Ground-state phase diagram of the Ising model on the three-layer fcc(100) film

The infinite three-layer fcc(100) film consists of the integer points (x, y, z) with x + y + z even and z = 0, 2 (type A) or 1 (type B), with metric R² = x² + y² + z². Each site has a spin σ = ±1, and H = Σ J σᵢσⱼ, counting each pair once, with couplings labelled by symmetry class.

class | R² | example | pairs per site
1 | 2 | (0,0,0) to (1,0,1), A–B | 8/3
1′ | 2 | (0,0,0) to (1,1,0), A–A | 4/3
1″ | 2 | (1,0,1) to (0,1,1), B–B | 2/3
4′ | 8 | (0,0,0) to (2,2,0), A–A, Δz = 0 | 4/3

Bound the ground-state energy per site, E₀, for all real J₁, J₁′, J₁″ and J₄′.

With spatial averages C = ⟨σᵢσⱼ⟩, the energy per site is E = (8/3)J₁C₁ + (4/3)J₁′C₁′ + (2/3)J₁″C₁″ + (4/3)J₄′C₄′. An inequality that holds in every state of a small cluster can be averaged over all the cluster's symmetry images. That makes it a linear constraint on these moments in any configuration, periodic or not. Below, a, b, c, … are the values on a cluster's sites, in order, and brackets give the classes of their pairs.

On the equilateral triangle a (0,0,0), b (1,0,1), c (0,1,1) [ab, ac in class 1; bc in 1″], ⟨(b+c−a)²⟩ = 3 − 4C₁ + 2C₁″ ≥ 1, as the sum is odd, so L₁ = 1 − 2C₁ + C₁″ ≥ 0.
On the equilateral triangle a (0,0,0), b (1,1,0), c (1,0,1) [ac, bc in 1; ab in 1′], (a+b−c)² ≥ 1 gives L₂ = 1 − 2C₁ + C₁′ ≥ 0.
On (0,0,0), (1,1,0), (2,2,0) [ab, bc in 1′; ac in 4′], (a−b+c)² ≥ 1 gives L₃ = 1 − 2C₁′ + C₄′ ≥ 0.
On the sites of L₃, (a+b+c)² ≥ 1 gives L₄ = 1 + 2C₁′ + C₄′ ≥ 0.
On the sites of L₁, (a+b+c)² ≥ 1 gives L₅ = 1 + 2C₁ + C₁″ ≥ 0.
On the sites of L₂, (a+b+c)² ≥ 1 gives L₆ = 1 + 2C₁ + C₁′ ≥ 0.
On a (0,2,0), b (0,1,1), c (1,0,1), d (2,0,0) [ab, cd in 1; bc in 1″; da in 4′], one of a = b, b = c, c = d, d ≠ a must fail. Their failure rates obey 2(1 − C₁)/2 + (1 − C₁″)/2 + (1 + C₄′)/2 ≥ 1, or L₇ = 2 − 2C₁ − C₁″ + C₄′ ≥ 0.
On the sites of L₇, one of a ≠ b, b = c, c ≠ d, d ≠ a must fail. Their failure rates obey 2(1 + C₁)/2 + (1 − C₁″)/2 + (1 + C₄′)/2 ≥ 1, or L₈ = 2 + 2C₁ − C₁″ + C₄′ ≥ 0.

These, with the obvious 1 − C₁″ ≥ 0 and 1 − C₄′ ≥ 0, enclose a polytope with 11 vertices. As E is linear, its least value at a vertex bounds E₀ from below.

vertex | k with Lₖ = 0 | C₁ | C₁′ | C₁″ | C₄′ | E
I | 1, 2, 3, 7 | 1 | 1 | 1 | 1 | (8J₁ + 4J₁′ + 2J₁″ + 4J₄′)/3
II | 3, 5, 6, 8 | −1 | 1 | 1 | 1 | (4J₁′ + 2J₁″ + 4J₄′ − 8J₁)/3
III | 1, 3, 5 | 0 | 1 | −1 | 1 | (4J₁′ − 2J₁″ + 4J₄′)/3
IV | 2, 4, 6 | 0 | −1 | 1 | 1 | (2J₁″ + 4J₄′ − 4J₁′)/3
V | 1, 2, 4, 5, 6 | 0 | −1 | −1 | 1 | (4J₄′ − 4J₁′ − 2J₁″)/3
VI | 2, 4, 7 | 1/3 | −1/3 | 1 | −1/3 | (8J₁ − 4J₁′ + 6J₁″ − 4J₄′)/9
VII | 4, 6, 8 | −1/3 | −1/3 | 1 | −1/3 | (6J₁″ − 8J₁ − 4J₁′ − 4J₄′)/9
VIII | 1, 2, 3, 4, 7 | 1/2 | 0 | 0 | −1 | (4J₁ − 4J₄′)/3
IX | 3, 4, 7, 8 | 0 | 0 | 1 | −1 | (2J₁″ − 4J₄′)/3
X | 1, 3, 4, 5 | 0 | 0 | −1 | −1 | (−2J₁″ − 4J₄′)/3
XI | 3, 4, 5, 6, 8 | −1/2 | 0 | 0 | −1 | (−4J₁ − 4J₄′)/3

Periodic structures realize these:
I: σ = +1 everywhere.
II: σ = −1 on type A and σ = +1 on type B.
III: σ = −1 only where 2x + z ≡ 1 mod 4 (6-site cell).
IV: σ = −1 only where 2x + z ≡ 0 mod 4 (6-site cell).
V: σ = −1 only where y ≡ 0 mod 2 (6-site cell).
VI: σ = −1 only where 2y + z ≡ 0 mod 6 (9-site cell).
VII: σ = +1 only where 2y + z ≡ 0, 2 mod 6 (9-site cell).
VIII: σ = −1 only where y ≡ 0, 1 mod 4 (12-site cell).
IX: σ = −1 only where 2y + z ≡ 0, 2 mod 8 (12-site cell).
X: σ = −1 only where 2y − z ≡ 0, 1, 5, 6 mod 8 (12-site cell).
XI: σ = −1 only where 2x + y ≡ 0, 1 mod 4 (12-site cell).

As all 11 are realized, the bound is always exact. A realized vertex is a ground state wherever no adjacent vertex (in brackets) is lower, for example:
IX: 2J₁ + J₁′ + 2J₄′ ≥ 0 (I), J₁′ + 2J₄′ ≥ 2J₁ (II), 2J₁ + 2J₄′ ≥ J₁′ (VI), 2J₄′ ≥ 2J₁ + J₁′ (VII), 2J₁ ≥ J₁″ (VIII), 2J₁ + J₁″ ≤ 0 (XI).
X: J₁′ + 2J₄′ ≥ 0 (III), 2J₄′ ≥ J₁′ (V), 2J₁ + J₁″ ≥ 0 (VIII), J₁″ ≥ 2J₁ (XI).
XI: 2J₁′ + J₁″ + 4J₄′ ≥ 2J₁ (II), 2J₁ + 4J₄′ ≥ 2J₁′ + J₁″ (V), 2J₁ + 3J₁″ + 4J₄′ ≥ 2J₁′ (VII), 2J₁ + J₁″ ≥ 0 (IX), 2J₁ ≥ J₁″ (X).

The last table starts from the box in which each moment has its own range, and admits the Lₖ by cluster size. It counts the region's vertices and those that a structure realizes. The searches whose results were kept took 0.6 s.

inequalities | vertices | realized | relative volume
none | 16 | 2 | 5.76
up to 3 sites | 10 | 8 | 1.02
up to 4 sites | 11 | 11 | 1.00